Bounds on the magnetization curve of the spin-1 Heisenberg antiferromagnet on the body-centred tetragonal lattice, J = (1, 1/3)

Spins 1 sit on the infinite body-centred tetragonal lattice (square layers, each over the squares' centres of the last). Its 3D cell has one site (A), and A(0,0,1) is A shifted by (0,0,1) cells. Each cell's six bonds form two symmetry classes:
class 1, J₁ = 1: A–A(0,0,1), A–A(1,−1,0) (in a layer, making sheets)
class 2, J₂ = 1/3: A–A(1,0,0), A–A(0,1,0), A–A(1,0,1), A–A(0,1,1) (between layers, making a connected net)
H = Σ J Sᵢ·Sⱼ − h Σ Sᶻᵢ counts each bond once, with ħ = 1. Bound the ground-state energy per site e at every h ≥ 0, and the field h* at which all spins become polarized.

Decimal bounds and ranges are rounded outwards (lower ends down, upper ends up). Gaps come from the rounded bounds.

Let c₁, c₂ be the mean of ⟨S·S⟩ over each class, and m that of ⟨Sᶻ⟩. Then e = 2c₁ + (4/3)c₂ − hm. A piece with total spin T has Tᶻ ≤ T, so any rising line under its levels, plotted against T, is an operator inequality in Tᶻ. Averaged over the piece's symmetry copies, it holds for these means in any state. S₁, S₂, … are a piece's spins as listed, and a sum of spins shares its letter with its quantum number.

The bond A–A(0,0,1) has levels −2, −1, 1 at T = 0, 1, 2, so c₁ ≥ max[−2, 2m − 2, 4m − 3].
The bond A–A(1,0,0) likewise gives c₂ ≥ max[−2, 2m − 2, 4m − 3].
(a) On the tetrahedron {A, A(1,0,0), A(0,1,0), A(0,0,−1)}, T = S₁+S₂+S₃+S₄ gives S₁·S₂ + S₁·S₃ + S₁·S₄ + S₂·S₃ + S₂·S₄ + S₃·S₄ = (1/2)T(T+1) − 4. Its lowest level for each T is −4, −3, −1, 2, 6 at T = 0, 1, 2, 3, 4, and Tᶻ averages to 4m. So
  2c₁ + 4c₂ ≥ max[−4, 4m − 4, 8m − 5, 12m − 7, 16m − 10].
(b) On the square {A, A(1,−1,1), A(0,0,1), A(1,−1,0)} (opposite corners first), K = S₁+S₂, L = S₃+S₄ and T = K+L give K·L = (1/2)T(T+1) − (1/2)L(L+1) − (1/2)K(K+1). Its lowest level for each T is −6, −5, −3, 0, 4 at T = 0, 1, 2, 3, 4, and Tᶻ averages to 4m. So
  4c₁ ≥ max[−6, 4m − 6, 8m − 7, 12m − 9, 16m − 12].

Minimizing e under these, with c₁ ≤ 1, c₂ ≤ 1 and |m| ≤ 1, gives a broken line:
h | optimal c₁, c₂ | optimal m | e ≥
0 to 8/3 | −3/2, −1/4 | 0 | −10/3
8/3 to 16/3 | −5/4, −1/8 | 1/4 | −8/3 − (1/4)h
16/3 to 8 | −3/4, 1/8 | 1/2 | −4/3 − (1/2)h
8 to 32/3 | 0, 1/2 | 3/4 | 2/3 − (3/4)h
above 32/3 | 1, 1 | 1 | 10/3 − h
As e is concave in h, and its slope is at least −1, only the corners need proof, each by a positive combination of the inequalities:
  h = 0: e = (2/3)(c₁ + 2c₂) + (4/3)c₁ ≥ −4/3 − 2 = −10/3
  h = 8/3: e = (2/3)(c₁ + 2c₂ − 2m) + (4/3)(c₁ − m) ≥ −4/3 − 2 = −10/3
  h = 16/3: e = (2/3)(c₁ + 2c₂ − 4m) + (4/3)(c₁ − 2m) ≥ −5/3 − 7/3 = −4
  h = 8: e = (2/3)(c₁ + 2c₂ − 6m) + (4/3)(c₁ − 3m) ≥ −7/3 − 3 = −16/3
  h = 32/3: e = (4/3)(c₁ − 4m) + (2/3)(c₁ + 2c₂ − 8m) ≥ −4 − 10/3 = −22/3

Trial states give upper bounds. In the cone state the spins have an azimuth advancing by 0°, 180° and 180° per cell along the axes, and one polar angle θ. So e ≤ −2 sin²θ + (10/3) cos²θ − h cos θ, which is least at cos θ = (3/32)h, up to 1.
State 1 has all spins up: c₁ = 1, c₂ = 1 and m = 1, so e ≤ 10/3 − h.

The pieces are added one at a time below. Gaps are relative to 2.000, the size of the trial energy at h = 0. The last column is what the inequalities allow once e is at most the trial energy, before that is rounded.
h | e ≥ from bonds | with (a) | with (b) | e ≤ | gap | m over its saturated value
0 | −6.667 | −4.000 | −3.334 | −2.000 (cone) | 67% | ≤ 0.38
2 | −6.667 | −4.000 | −3.334 | −2.187 (cone) | 57% | ≤ 0.53
4 | −6.667 | −4.000 | −3.667 | −2.750 (cone) | 46% | ≤ 0.65
6 | −6.667 | −4.667 | −4.334 | −3.687 (cone) | 32% | 0.10 to 0.79
8 | −7.334 | −5.667 | −5.334 | −5.000 (cone) | 17% | 0.37 to 0.88
10 | −8.334 | −6.834 | −6.834 | −6.687 (cone) | 7.4% | 0.67 to 0.97

Above h = 32/3 the lower bound equals the polarized state's energy, so h* ≤ 32/3 < 10.667. The cone is lower than that state up to h = 32/3. So h* = 32/3 exactly.